Bounds from concavity in the Hubbard model on the ladder with decorated rungs at n = 1/2

Spin-½ electrons move on an infinite one-dimensional lattice with sites A, B and C in each cell. Each cell's bonds, with the far end's cell offset in brackets, are of two types:
  α (legs): A–A(1), C–C(1), with t = 1
  β (rungs): A–B, B–C, with t = 1.5
Coordination numbers are 3 for A and C, and 2 for B.

  H = −Σ_bonds t T_ij + Σ_sites U d_i,

with T_ij = Σ_σ (c†_iσ c_jσ + h.c.), n_i = n_i↑ + n_i↓ and d_i = n_i↑ n_i↓. Here U = 6. There are n = 1/2 electrons per site, or 3/2 per cell, and e is the ground-state energy per site. Let x = 1.5 be the hopping on the β bonds. What do energy bounds at other values of x prove about w = ⟨∂H/∂x⟩ per site, in any ground state at x = 1.5?

Bounds on e and w are rounded outwards (lower ones down, upper ones up), and a tiny safety margin can shift even round values. Gaps come from the printed numbers.

Here w = −(2/3)⟨T_ij on β bonds⟩, averaged over equivalent terms. The ground state at x = 1.5 is a trial state at any other x, so e(x) ≤ e(1.5) + (x − 1.5)w. A lower bound at a larger x therefore limits w from below, and one at a smaller x from above.

Lower bounds come from Anderson's argument. In a symmetry-averaged state equivalent terms have equal means, so one cell of H − μ Σ n_i has the same mean as any cluster operator h with the same total coefficient for each type of term. That mean is at least the lowest level of h over all particle numbers. The equivalent sites are A ~ C. The coefficients are optimized on the sites A0 B0 C0 A1, and then on A0 B0 C0 A1 B1 C1 A2 C2, there with T_ij and S_i·S_j allowed on further pairs (S_i the spin at i), in 11 s a point. Sites are named by position, so B1 is site B of cell 1. Upper bounds are from matrix-product states of bond dimension up to 56. The gap between the two is given relative to the energy that the upper bound gains over uncorrelated sites, filled at random so as to minimize just the on-site terms. These have energy 0.

At x = 1.5, with sites numbered from 1 as listed, the coefficients on four sites, at μ = −1.38, round to
  h = −2 T_14 − 2.39 T_12 − 0.61 T_23 + 8.82 d_1 + 0.02 d_3 + 3.16 d_4 + 6 d_2 + 2.05 n_1 − 0.05 n_3 + 0.76 n_4 + 1.38 n_2.
With 0, 1, 2, … electrons the lowest levels are about 0.00, −1.65, −2.247, −2.250, −2.08, 0.36, 4.81, 13.81, 26.28. The proved minimum gives e ≥ [−2.2501 − 1.38 × 1.5]/3 ≥ −1.441. A separate certificate, not shown, has less rounded coefficients, and its own minimum over all particle numbers gives −1.439.

At x = 3, the coefficients on four sites, at μ = −4.13, round to
  h = −2 T_14 − 4.04 T_12 − 1.96 T_23 + 8.64 d_1 + 1.76 d_3 + 1.6 d_4 + 6 d_2 + 4.76 n_1 + 1.8 n_3 + 1.7 n_4 + 4.13 n_2.
The levels are about 0.00, −1.020, −1.019, 0.63, 3.02, 7.75, 13.17, 26.35, 42.78. The proved minimum gives e ≥ [−1.0199 − 4.13 × 1.5]/3 ≥ −2.405.

The table's other lower bounds, including all those on 8 sites, come from separate certificates that are not shown. Unless stated otherwise, what follows uses the better lower bound in each row.
x | lower bound, 4 sites | lower bound, 8 sites | upper bound | gap
0 | −0.667 | −0.645 | – | –
0.375 | −0.815 | −0.712 | – | –
0.75 | −1.002 | −0.835 | −0.722 | 16%
1.125 | −1.213 | −0.976 | – | –
1.5 | −1.439 | −1.148 | −1.068 | 7.5%
2.25 | −1.915 | −1.549 | – | –
3 | −2.405 | −2.039 | −2.011 | 1.4%
4.5 | −3.415 | −3.057 | – | –
6 | −4.445 | −4.095 | – | –

The chords from x = 1.5 are:
  to 0: w ≤ (−1.068 + 0.645)/1.5 ≤ −0.282
  to 0.375: w ≤ (−1.068 + 0.712)/1.125 ≤ −0.316
  to 0.75: w ≤ (−1.068 + 0.835)/0.75 ≤ −0.310
  to 1.125: w ≤ (−1.068 + 0.976)/0.375 ≤ −0.245
  to 2.25: w ≥ (−1.549 + 1.068)/0.75 ≥ −0.642
  to 3: w ≥ (−2.039 + 1.068)/1.5 ≥ −0.648
  to 4.5: w ≥ (−3.057 + 1.068)/3 ≥ −0.663
  to 6: w ≥ (−4.095 + 1.068)/4.5 ≥ −0.673
So −0.642 ≤ w ≤ −0.316, from x = 2.25 and 0.375. The trial state has −0.527 (uncertified). With four sites the range is −0.751 to −0.267. The short chord to 1.125 is not the best, and over so small a step the gap 0.08 amounts to 0.21 in w.

At x = 0.75 the best chords go to 2.25 and 0: w ≥ (−1.549 + 0.722)/1.5 ≥ −0.552 and w ≤ (−0.722 + 0.645)/0.75 ≤ −0.102, against −0.408 in the trial state.
At x = 3 the best chords go to 6 and 2.25: w ≥ (−4.095 + 2.011)/3 ≥ −0.695 and w ≤ (−2.011 + 1.549)/0.75 ≤ −0.616, against −0.668 in the trial state.
Thus w falls by at least 0.064 from x = 0.75 to 3. Concavity also fills in the table: e(1.875) is at least the average of −1.148 and −1.549, so at least −1.349, and at most −1.068 + 0.375 × (−0.316) ≤ −1.186.